A particle in a polyomino of 22 squares

A B C · · ·
D E F G · ·
H I J K · ·
L M N O P ·
Q R S T U V

A to V are unit squares. Bound the lowest eigenvalue λ of the continuum −∇² in the lettered region, with ψ = 0 on its walls. Then bound the probabilities of some well-occupied squares.

Bounds, including those on probabilities, are rounded outwards (lower ones down, upper ones up). Gaps and the probabilities' ranges come from the printed bounds.

Enlarging the region lowers λ, so the enclosing 6×5 box gives λ ≥ π²(1/36 + 1/25) ≥ 0.6689. Rounding it into a disc of the same area 22 also lowers it (Faber–Krahn), so λ ≥ 2.4048²π/22 ≥ 0.8258. Along a wall-to-wall chord of length ℓ, the kinetic energy is at least π²/ℓ² per unit probability. Summed over the axis-parallel chords through a point, 1/ℓ² is 1/36 + 1/25 = 61/900 in Q, R and S; 1/25 + 1/25 = 2/25 in L, M and N; 1/36 + 1/16 = 13/144 in T; 1/25 + 1/16 = 41/400 in D, E, F, H, I, J and O; 1/16 + 1/16 = 1/8 in G and K; 1/25 + 1/9 = 34/225 in A, B and C; and no less in P, U and V. So λ ≥ 61π²/900 ≥ 0.6689.

The inscribed 4×4 rectangle DEFGHIJKLMNOQRST gives λ ≤ π²/8 ≤ 1.234. A better trial state mixes the normalized ground states of three rectangles, each extended by zero: u₁ on DEFGHIJKLMNOQRST (4×4, level 1.234), u₂ on ABCDEFHIJLMNQRS (3×5, level 1.492) and u₃ on LMNOPQRSTU (5×2, level 2.863). Where they overlap, (∫uᵢuⱼ, ∫∇uᵢ·∇uⱼ) is (0.828, 0.839) for u₁u₂; (0.558, 0.565) for u₁u₃; (0.334, 0.264) for u₂u₃. These are rounded to the safe side, and ψ = 10u₁ + 4u₂ + u₃ has ∫ψ² ≥ 197.072 and ∫|∇ψ|² ≤ 230.667, so λ ≤ 1.171.

Hersch's method gives each shared edge its own number p, and adds p∫ψ² over that edge to the energy on one side and −p∫ψ² on the other, which changes nothing in total. Each square then separates into intervals with these Robin coefficients at their ends (∞ at walls), and λ is at least the lowest square's level. The table gives each interval's two coefficients and its ground state, with rounded constants and coordinates measured within the square, and adds up the exact levels, each rounded down.

square | x ends: ground state | y ends: ground state | level ≥
A | (∞, −0.75): sin(0.845x) | (−0.89, ∞): sin(0.568(1−y)) | 0.713 + 0.322 = 1.035
B | (0.75, 0.14): cos(0.871x − 0.71) | (−0.91, ∞): sin(0.515(1−y)) | 0.757 + 0.265 = 1.022
C | (−0.14, ∞): sin(1.48(1−x)) | (−1.36, ∞): sinh(1.08(1−y)) | 2.179 − 1.161 = 1.018
D | (∞, −0.76): sin(0.828x) | (−0.25, 0.89): sin(0.585(1−y) + 0.58) | 0.686 + 0.342 = 1.028
E | (0.76, 0.09): cos(0.841x − 0.73) | (−0.28, 0.91): sin(0.556(1−y) + 0.55) | 0.707 + 0.308 = 1.015
F | (−0.09, 1.15): cos(0.835x + 0.11) | (−0.4, 1.36): sin(0.560(1−y) + 0.39) | 0.697 + 0.313 = 1.010
G | (−1.15, ∞): sinh(0.681(1−x)) | (−0.45, ∞): sin(1.22(1−y)) | −0.464 + 1.479 = 1.015
H | (∞, −0.78): sin(0.795x) | (0.16, 0.25): cos(0.628y − 0.25) | 0.631 + 0.394 = 1.025
I | (0.78, −0.01): cos(0.775x − 0.79) | (0.15, 0.28): cos(0.641y − 0.23) | 0.601 + 0.411 = 1.012
J | (0.01, 0.68): cos(0.750x − 0.013) | (0.09, 0.4): cos(0.671y − 0.13) | 0.562 + 0.450 = 1.012
K | (−0.68, ∞): sin(0.949(1−x)) | (−0.23, 0.45): cos(0.329y + 0.61) | 0.900 + 0.108 = 1.008
L | (∞, −0.8): sin(0.759x) | (0.84, −0.16): cos(0.665y − 0.90) | 0.576 + 0.442 = 1.018
M | (0.8, −0.05): cos(0.751x − 0.82) | (0.83, −0.15): cos(0.671y − 0.89) | 0.563 + 0.450 = 1.013
N | (0.05, 0.52): cos(0.706x − 0.071) | (0.8, −0.09): cos(0.716y − 0.84) | 0.498 + 0.512 = 1.010
O | (−0.52, 1.67): sin(0.450(1−x) + 0.26) | (0.68, 0.23): cos(0.898y − 0.65) | 0.202 + 0.807 = 1.009
P | (−1.67, ∞): sinh(1.52(1−x)) | (0.48, ∞): sin(1.83(1−y)) | −2.300 + 3.340 = 1.040
Q | (∞, −0.81): sin(0.741x) | (∞, −0.84): sin(0.682y) | 0.548 + 0.464 = 1.012
R | (0.81, −0.08): cos(0.729x − 0.84) | (∞, −0.83): sin(0.702y) | 0.531 + 0.492 = 1.023
S | (0.08, 0.4): cos(0.663x − 0.12) | (∞, −0.8): sin(0.759y) | 0.439 + 0.576 = 1.015
T | (−0.4, 0.91): sin(0.353(1−x) + 0.37) | (∞, −0.68): sin(0.949y) | 0.124 + 0.900 = 1.024
U | (−0.91, 2.99): sinh(0.618(1−x) + 0.21) | (∞, −0.48): sin(1.19y) | −0.383 + 1.407 = 1.024
V | (−2.99, ∞): sinh(2.97(1−x)) | (∞, ∞): sin(πy) | −8.848 + 9.869 = 1.021

Hence λ ≥ 1.008, set by K. Subdividing tightens this. Each row below uses the optimal p on its grid for the lower bound, and Rayleigh–Ritz with piecewise biquadratic functions for the upper one. Graded parts grow as 1:3:5:… from both ends.

parts per side | numbers p | functions | lower | upper | gap/upper | time
1 | 33 | 67 | 1.014 | 1.045 | 3.0% | 7 ms
2 equal | 154 | 309 | 1.026 | 1.042 | 1.5% | 20 ms
4 equal | 660 | 1321 | 1.0335 | 1.0402 | 0.64% | 40 ms
8 equal | 2728 | 5457 | 1.0368 | 1.0398 | 0.29% | 0.2 s
8 graded | 2728 | 5457 | 1.0379 | 1.0395 | 0.15% | 0.2 s
16 graded | 11088 | 22177 | 1.03900 | 1.03945 | 0.043% | 1.4 s

The certificate's 1.008 closes 85% of the gap between Faber–Krahn's 0.8258 and the upper bound 1.03945.

Add a potential ±v where the ground state has probability P. As a trial state it gives λ(±v) ≤ λ ± vP, so with λ ≤ 1.03945, Hersch's lower bounds on λ(+v) and λ(−v) confine P.

place | v | λ(+v) ≥ | λ(−v) ≥ | proved range of P | best trial state
I | 0.2 | 1.06965 | 1.00606 | 15.1% to 16.7% | 15.9%
J | 0.2 | 1.06938 | 1.00639 | 14.9% to 16.6% | 15.7%
N | 0.2 | 1.06390 | 1.01166 | 12.2% to 13.9% | 13.1%
M | 0.2 | 1.06181 | 1.01392 | 11.1% to 12.8% | 12.0%